The order of levels in a quadratic-plus-sextic potential in two dimensions

(a) A particle in two dimensions has H = −∇² + V with V = r⁶/4 + r² (ħ²/2m = 1). Let E(n, ℓ) be the level with n radial nodes and angular momentum ℓ ≥ 0. Place E(1, 0) among the nodeless levels E(0, ℓ).
(b) As in (a), with V = r⁶/4 + 2r².
(c) As in (a), with V = r⁶/4 + 4r².

Bounds are rounded outwards (lower ones down, upper ones up). Percentages come from the rounded numbers as printed.

(a) Sector ℓ = 0. Here ∇²ψ = ψ″ + ψ′/r, with weight r. Let ξ = P exp(−∫W dr) have one node. States that vanish at ξ's node form a subspace of codimension one, on which Barta's argument works on each side, so E(1, 0) ≥ inf U with U = Hξ/ξ = V + div W − W² + (2WP′ − ∇²P)/P and div W = W′ + W/r. W is chosen to cancel the pole, and primes mean d/dr. Take P = r² − 3/5 and W = 4r³/15 + 113r/75. Then
  2WP′ − ∇²P = 16r⁴/15 + 452r²/75 − 4 = (16r²/15 + 20/3)(r² − 3/5)
  V + div W − W² = 161r⁶/900 − 904r⁴/1125 − 1144r²/5625 + 226/75
  U = 161r⁶/900 − 904r⁴/1125 + 4856r²/5625 + 242/25
  U − 287/30 = (r² − 23/10)²(161r²/900 + 29/1500) + 59r²/10000 + 553/50000 ≥ 0
so E(1, 0) ≥ 287/30 > 9.56.

Take φ = e^(−r²) and the orthogonal χ = (r² − 1/2)φ. Matrix elements are taken as (g, Hh) = ∫(g′h′ + Vgh). Averaging over the normalized φ², ⟨rⁿ⁺²⟩/⟨rⁿ⟩ = (n + 2)/4, so ⟨r²⟩ = 1/2, ⟨r⁴⟩ = 1/2, ⟨r⁶⟩ = 3/4, ⟨r⁸⟩ = 3/2 and ⟨r¹⁰⟩ = 15/4. Then
  (φ, Hφ) = ⟨r⁶/4 + 5r²⟩ = 3/16 + 5/2 = 43/16
  (φ, Hχ) = ⟨r⁸/4 − r⁶/8 + 5r⁴ − 13r²/2⟩ = 3/8 − 3/32 + 5/2 − 13/4 = −15/32
  (χ, Hχ) = ⟨r¹⁰/4 − r⁸/4 + 81r⁶/16 − 13r⁴ + 37r²/4⟩ = 15/16 − 3/8 + 243/64 − 13/2 + 37/8 = 159/64
  ‖χ‖² = ⟨r⁴ − r² + 1/4⟩ = 1/2 − 1/2 + 1/4 = 1/4
The Ritz values solve (E − 43/16)(E − 159/16) = 225/256, so E(0, 0) ≤ 101/16 − √((29/8)² + 225/256) < 2.57 and E(1, 0) ≤ 101/16 + √((29/8)² + 225/256) < 10.06.

Sector ℓ = 2, where ψ = r²f(r) times a harmonic and the weight is r⁵. The state f = e^(−ar²/2) has ⟨rⁿ⁺²⟩/⟨rⁿ⟩ = (n + 6)/(2a), and kinetic energy 3a. So ⟨H⟩ = 3a + 15/a³ + 3/a, which has a minimum near a = 2.10, and a = 2 gives E(0, 2) ≤ 6 + 15/8 + 3/2 = 75/8 < 9.38.

Sector ℓ = 3, where ψ = r³f(r) times a harmonic and the weight is r⁷. Here H ≥ inf U with U = V + div W − W² and div W = W′ + 7W/r. For W = 2r,
  div W = 16 and W² = 4r²
  U = r⁶/4 − 3r² + 16
  U − 12 = r⁶/4 − 3r² + 4 = (r² − 2)²(r²/4 + 1) ≥ 0
so E(0, 3) ≥ 12.

So E(0, 2) < E(1, 0) < E(0, 3), with 9.56 ≤ E(1, 0) ≤ 10.06, a width of 6.9% of its numerical height above E(0, 0). Numerically (uncertified), E(1, 0) ≈ 9.804, E(0, 0) ≈ 2.542, E(0, 2) ≈ 9.199 and E(0, 3) ≈ 13.210.

(b) Sector ℓ = 0. Here ∇²ψ = ψ″ + ψ′/r, with weight r. The harmonic potential V₀ = 4r² has levels eₙ = 2(4n + 2). Since
  V − V₀ + 9/4 = r⁶/4 − 2r² + 9/4 = (1/4)r²(r² − 2)² + (r² − 3/2)² ≥ 0
min–max gives E(1, 0) ≥ 12 − 9/4 = 39/4.

Take φ = e^(−7r²/6) and the orthogonal χ = (r² − 3/7)φ. Averaging over the normalized φ², ⟨rⁿ⁺²⟩/⟨rⁿ⟩ = 3(n + 2)/14, so ⟨r²⟩ = 3/7, ⟨r⁴⟩ = 18/49, ⟨r⁶⟩ = 162/343, ⟨r⁸⟩ = 1944/2401 and ⟨r¹⁰⟩ = 29160/16807. Then
  (φ, Hφ) = ⟨r⁶/4 + 67r²/9⟩ = 81/686 + 67/21 = 6809/2058
  (φ, Hχ) = ⟨r⁸/4 − 3r⁶/28 + 67r⁴/9 − 55r²/7⟩ = 486/2401 − 243/4802 + 134/49 − 165/49 = −2309/4802
  (χ, Hχ) = ⟨r¹⁰/4 − 3r⁸/14 + 13213r⁶/1764 − 110r⁴/7 + 459r²/49⟩ = 7290/16807 − 2916/16807 + 118917/33614 − 1980/343 + 1377/343 = 68571/33614
  ‖χ‖² = ⟨r⁴ − 6r²/7 + 9/49⟩ = 18/49 − 18/49 + 9/49 = 9/49
The Ritz values solve (E − 6809/2058)(E − 7619/686) = 5331481/4235364, so E(0, 0) ≤ 2119/294 − √((4012/1029)² + 5331481/4235364) < 3.16 and E(1, 0) ≤ 2119/294 + √((4012/1029)² + 5331481/4235364) < 11.27.

Sector ℓ = 1, where ψ = rf(r) times a harmonic and the weight is r³. The state f = e^(−ar²/2) has ⟨rⁿ⁺²⟩/⟨rⁿ⟩ = (n + 4)/(2a), and kinetic energy 2a. So ⟨H⟩ = 2a + 6/a³ + 4/a, which has a minimum near a = 2.04, and a = 2 gives E(0, 1) ≤ 4 + 3/4 + 2 = 27/4 = 6.75.

Sector ℓ = 3, where ψ = r³f(r) times a harmonic and the weight is r⁷. Here H ≥ inf U with U = V + div W − W² and div W = W′ + 7W/r. For W = 2r,
  div W = 16 and W² = 4r²
  U = r⁶/4 − 2r² + 16
  U − 55/4 = r⁶/4 − 2r² + 9/4 = (1/4)r²(r² − 2)² + (r² − 3/2)² ≥ 0
so E(0, 3) ≥ 55/4 = 13.75.

So E(0, 1) < E(1, 0) < E(0, 3), with 9.75 ≤ E(1, 0) ≤ 11.27, a width of 19% of its numerical height above E(0, 0). These bounds don't place E(0, 2). Numerically (uncertified), E(1, 0) ≈ 11.102, E(0, 0) ≈ 3.143, E(0, 1) ≈ 6.686, E(0, 2) ≈ 10.631 and E(0, 3) ≈ 14.961.

(c) Sector ℓ = 0. Here ∇²ψ = ψ″ + ψ′/r, with weight r. The harmonic potential V₀ = 49r²/9 has levels eₙ = (7/3)(4n + 2). Since
  V − V₀ + 11/8 = r⁶/4 − 13r²/9 + 11/8 = (1/4)r²(r² − 4/3)² + (2/3)(r² − 17/12)² + 1/27 ≥ 0
min–max gives E(1, 0) ≥ 14 − 11/8 = 101/8.

Take φ = e^(−5r²/4) and the orthogonal χ = (r² − 2/5)φ. Averaging over the normalized φ², ⟨rⁿ⁺²⟩/⟨rⁿ⟩ = (n + 2)/5, so ⟨r²⟩ = 2/5, ⟨r⁴⟩ = 8/25, ⟨r⁶⟩ = 48/125, ⟨r⁸⟩ = 384/625 and ⟨r¹⁰⟩ = 768/625. Then
  (φ, Hφ) = ⟨r⁶/4 + 41r²/4⟩ = 12/125 + 41/10 = 1049/250
  (φ, Hχ) = ⟨r⁸/4 − r⁶/10 + 41r⁴/4 − 91r²/10⟩ = 96/625 − 24/625 + 82/25 − 91/25 = −153/625
  (χ, Hχ) = ⟨r¹⁰/4 − r⁸/5 + 1029r⁶/100 − 91r⁴/5 + 241r²/25⟩ = 192/625 − 384/3125 + 12348/3125 − 728/125 + 482/125 = 6774/3125
  ‖χ‖² = ⟨r⁴ − 4r²/5 + 4/25⟩ = 8/25 − 8/25 + 4/25 = 4/25
The Ritz values solve (E − 1049/250)(E − 3387/250) = 23409/62500, so E(0, 0) ≤ 1109/125 − √((1169/250)² + 23409/62500) < 4.16 and E(1, 0) ≤ 1109/125 + √((1169/250)² + 23409/62500) < 13.59.

Sector ℓ = 1, where ψ = rf(r) times a harmonic and the weight is r³. The state f = e^(−ar²/2) has ⟨rⁿ⁺²⟩/⟨rⁿ⟩ = (n + 4)/(2a), and kinetic energy 2a. So ⟨H⟩ = 2a + 6/a³ + 8/a, which has a minimum near a = 2.37, and a = 5/2 gives E(0, 1) ≤ 5 + 48/125 + 16/5 = 1073/125 < 8.59.

Sector ℓ = 3, where ψ = r³f(r) times a harmonic and the weight is r⁷. Here H ≥ inf U with U = V + div W − W² and div W = W′ + 7W/r. For W = 5r/2,
  div W = 20 and W² = 25r²/4
  U = r⁶/4 − 9r²/4 + 20
  U − 52/3 = r⁶/4 − 9r²/4 + 8/3 = (1/4)r²(r² − 2)² + (r² − 13/8)² + 5/192 ≥ 0
so E(0, 3) ≥ 52/3 > 17.33.

So E(0, 1) < E(1, 0) < E(0, 3), with 12.62 ≤ E(1, 0) ≤ 13.59, a width of 10% of its numerical height above E(0, 0). These bounds don't place E(0, 2). Numerically (uncertified), E(1, 0) ≈ 13.515, E(0, 0) ≈ 4.151, E(0, 1) ≈ 8.542, E(0, 2) ≈ 13.210 and E(0, 3) ≈ 18.172.